Classical Heisenberg spins on the quartz net, with J₁, J₂ and J₃

The infinite quartz net has sites (1,0,0), (0,1,1), (1,1,2), repeated with periods (2,0,0), (0,2,0) and (0,0,3), with metric R² = 2x² + 2xy + 2y² + z². Each site has a classical unit vector S in three dimensions, and H = Σ J Sᵢ·Sⱼ, counting each pair once, with couplings labelled by symmetry class.

class | R² | example | pairs per site
1 | 3 | (1,0,0) to (0,1,1) | 2
2 | 6 | (1,0,0) to (1,1,2) | 2
3 | 7 | (−1,0,0) to (0,1,1) | 2

Bound the ground-state energy per site, E₀, for (J₁, J₂, J₃) = (4, 3, 4), (4, −1, −3), (3, 1, 1) and (3, 2, 1).

Decimal bounds are rounded outwards (lower ones down, upper ones up). The field that saturates the spins is rounded up, and gaps come from the printed bounds.

The Luttinger–Tisza method relaxes |S| = 1 on every site to ⟨|S|²⟩ = 1 on average. The energy is then a quadratic form in Fourier modes, so E₀ ≥ min λ(k), where λ is the lowest eigenvalue of Λ = ½ Σ J e^(ik·r), summed over the separations r from one sublattice to another. Here k·r = ux + vy + wz, and the sublattices are those of (1,0,0), (0,1,1) and (1,1,2). The nonzero upper entries are
Λ₁₂ = (1/2)J₁(e^(i(u−v+w)) + e^(i(−u+v+w))) + (1/2)J₂(e^(i(u−v−2w)) + e^(i(−u+v−2w))) + (1/2)J₃(e^(i(u+v+w)) + e^(i(−u−v+w)))
Λ₁₃ = (1/2)J₁(e^(i(v−w)) + e^(i(−v−w))) + (1/2)J₂(e^(i(v+2w)) + e^(i(−v+2w))) + (1/2)J₃(e^(i(2u−v−w)) + e^(i(−2u+v−w)))
Λ₂₃ = (1/2)J₁(e^(i(u+w)) + e^(i(−u+w))) + (1/2)J₂(e^(i(u−2w)) + e^(i(−u−2w))) + (1/2)J₃(e^(i(u−2v+w)) + e^(i(−u+2v+w)))

Symmetric points of the zone, with some exact eigenvalues, are:
k₁ = (0°, 0°, 0°): −J₁ − J₂ − J₃ (×2), 2J₁ + 2J₂ + 2J₃
k₂ = (0°, 0°, 60°): 2J₂ − 2J₁ − 2J₃, J₁ − J₂ + J₃ (×2)
k₃ = (90°, 0°, 0°): J₃ − J₁ − J₂, 0, J₁ + J₂ − J₃
k₄ = (−60°, 60°, 0°): (J₁ + J₂ − 2J₃)/2 (×2), 2J₃ − J₁ − J₂
k₅ = (90°, 0°, 60°): J₁ − J₂ − J₃, 0, J₂ + J₃ − J₁
k₆ = (−60°, 60°, 60°): J₁ − J₂ − 2J₃, (J₂ + 2J₃ − J₁)/2 (×2)

For (4, 3, 4), in terms of each class's mean C = ⟨Sᵢ·Sⱼ⟩, the energy per site is E = 8C₁ + 6C₂ + 8C₃ ≥ −22. A squared sum of the spins a, b, c, … of a cluster is never negative, and averaging it over the cluster's symmetry images constrains these means. Brackets give the classes of its pairs. Elaborate squares can do better than simple ones, but are listed only where they match the best bound from λ.
On the triangle a (1,0,0), b (0,1,1), c (1,−1,2) [ab in class 1; ac in 2; bc in 3], L₁ = ⟨|a + b + c|²⟩ = 3 + 2C₁ + 2C₂ + 2C₃ ≥ 0.
On the sites of L₁, ⟨|a + 2b + c|²⟩ = 6 + 4C₁ + 2C₂ + 4C₃, so L₂ = 3 + 2C₁ + C₂ + 2C₃ ≥ 0. So E + 12 = 2L₁ + 2L₂ ≥ 0.
In floating point, λ = −11, −10, −3, −1/2, −3, −7 at the symmetric points. The least found is −34/3, at k = (0°, 0°, 11.8°). A grid of N steps along each reciprocal period misses at most B(2π/N)²/8, where B sums bounds on Λ's second derivatives in those phases. With B = 323/18, the grids N = 8, 64, 8192 (refined only where needed, in interval arithmetic) have the least λ = −11.3137, −11.3327, −34/3, and so prove E₀ ≥ −12.7, −11.355, −11.3334, in 0.6 s.
Coplanar spins at azimuth k·r + φ on the site at r (one φ for each sublattice), with k = (0°, 0°, 11.8°), φ = (0°, 120°, −120°), all at polar angle 90° (as whenever none is given), have C = (−0.66653, −0.11147, −0.66653) and E ≤ −11.3333. So −11.3334 ≤ E₀ ≤ −11.3333. Relative to the size of the upper bound, the gaps were 94% (bonds), 5.9% (squares) and 0.00088% (Luttinger–Tisza, all from the grid and rounding). The lower bound used only ⟨|S|²⟩ = 1, so it holds for every mode. The uniform mode has eigenvalue 22, so at magnetization M, E ≥ −11.3334 + 33.3334M², and a field h ≥ 66.67, which adds −hM, saturates the spins.

For (4, −1, −3), E = 8C₁ − 2C₂ − 6C₃ ≥ −16.
On the triangle a (1,0,0), b (0,−1,1), c (1,0,3) [ab in 3; ac in a further class 5, with R² = 9; bc in a further class 6, with R² = 10], ⟨|2a − 3b + c|²⟩ = 14 − 12C₃ + 4C₅ − 6C₆, so 7 − 6C₃ + 2C₅ − 3C₆ ≥ 0. On the tetrahedron a (1,0,0), b (0,1,1), c (1,−1,2), d (1,0,3) [ab, cd in 1; ac, bd in 2; bc in 3; ad in 5], ⟨|a + 3b − 3c − d|²⟩ = 20 + 12C₁ − 12C₂ − 18C₃ − 2C₅, so 10 + 6C₁ − 6C₂ − 9C₃ − C₅ ≥ 0. On the tetrahedron a (1,0,0), b (0,−1,1), c (−1,1,2), d (1,0,3) [ab, bc, cd in 3; ad in 5; ac, bd in 6], ⟨|3b + d − a − 3c|²⟩ = 20 − 30C₃ − 2C₅ + 12C₆, so 10 − 15C₃ − C₅ + 6C₆ ≥ 0. Adding these three with weights 2, 3 and 1 cancels C₅ and C₆ and leaves 54 + 18C₁ − 18C₂ − 54C₃ ≥ 0, or L₃ = 3 + C₁ − C₂ − 3C₃ ≥ 0.
On the tetrahedron a (−1,1,−1), b (−1,0,0), c (1,0,0), d (0,1,1) [ab, cd in 1; ad in 2; ac, bd in 3; bc in a further class 4′, with R² = 8], ⟨|c + d − a − b|²⟩ = 4 + 4C₁ − 2C₂ − 4C₃ − 2C₄′, so 2 + 2C₁ − C₂ − 2C₃ − C₄′ ≥ 0. On a (−1,0,0), b (1,0,0), c (0,−1,1), d (0,1,1), e (1,−1,2), f (−1,1,2) [ac, bd, ce, df in 1; af, be in 2; ad, bc, cf, de in 3; ab, cd, ef in 4′; ae, bf in 6], ⟨|2a + b + c − d − e − 2f|²⟩ = 12 + 4C₁ − 10C₂ − 4C₃ + 6C₄′ − 8C₆, so 6 + 2C₁ − 5C₂ − 2C₃ + 3C₄′ − 4C₆ ≥ 0. On a (1,0,0), b (1,2,0), c (0,1,1), d (1,1,2), e (1,0,3), f (1,2,3) [ac, cd, de, df in 1; ad, bd, ce in 2; bc in 3; ab, ef in a further class 4, with R² = 8; ae, bf in 5; cf in 6; af, be in a further class 8, with R² = 17], ⟨|a − b + 2c + 2d + e + f|²⟩ = 12 + 20C₁ + 4C₂ − 4C₃ + 4C₆, so 3 + 5C₁ + C₂ − C₃ + C₆ ≥ 0. Adding these three with weights 3, 1 and 4 cancels C₄′ and C₆ and leaves 24 + 28C₁ − 4C₂ − 12C₃ ≥ 0, or L₄ = 6 + 7C₁ − C₂ − 3C₃ ≥ 0. So E + 9 = L₃ + L₄ ≥ 0.
Here λ = 0, −4, −6, −9, −8, −11/2 at the symmetric points. The least found is −9, at k₄.
Coplanar spins with k = (60°, −60°, 0°), φ = (0°, 0°, 180°) have C = (−1/2, −1/2, 1) and E = −9. So E₀ = −9. The gaps were 78% (bonds) and 0 (squares).

For (3, 1, 1), E = 6C₁ + 2C₂ + 2C₃ ≥ −10.
On (1,0,0), (0,1,1), (1,1,2) [ab, bc in 1; ac in 2], ⟨|a + 2b + c|²⟩ = 6 + 8C₁ + 2C₂, so L₅ = 3 + 4C₁ + C₂ ≥ 0. So E + 6 = L₂ + L₅ ≥ 0.
Here λ = −5, −6, −3, −2, −1, 0 at the symmetric points. The least found is −6, at k₂.
Collinear spins with k = (0°, 0°, 60°), φ = (0°, 120°, −120°) have C = (−1, 1, −1) and E = −6. So E₀ = −6. The gaps were 67% (bonds) and 0 (squares).

For (3, 2, 1), E = 6C₁ + 4C₂ + 2C₃ ≥ −12.
On the sites of L₅, L₆ = ⟨|a + b + c|²⟩ = 3 + 4C₁ + 2C₂ ≥ 0. So E + 6 = L₁ + L₆ ≥ 0.
Here λ = −6, −4, −4, −3, 0, −1 at the symmetric points. The least found is −6, at k₁.
Coplanar spins with k = (0°, 0°, 0°), φ = (0°, 120°, −120°) have C = (−1/2, −1/2, −1/2) and E = −6. So E₀ = −6. The gaps were 100% (bonds) and 0 (squares).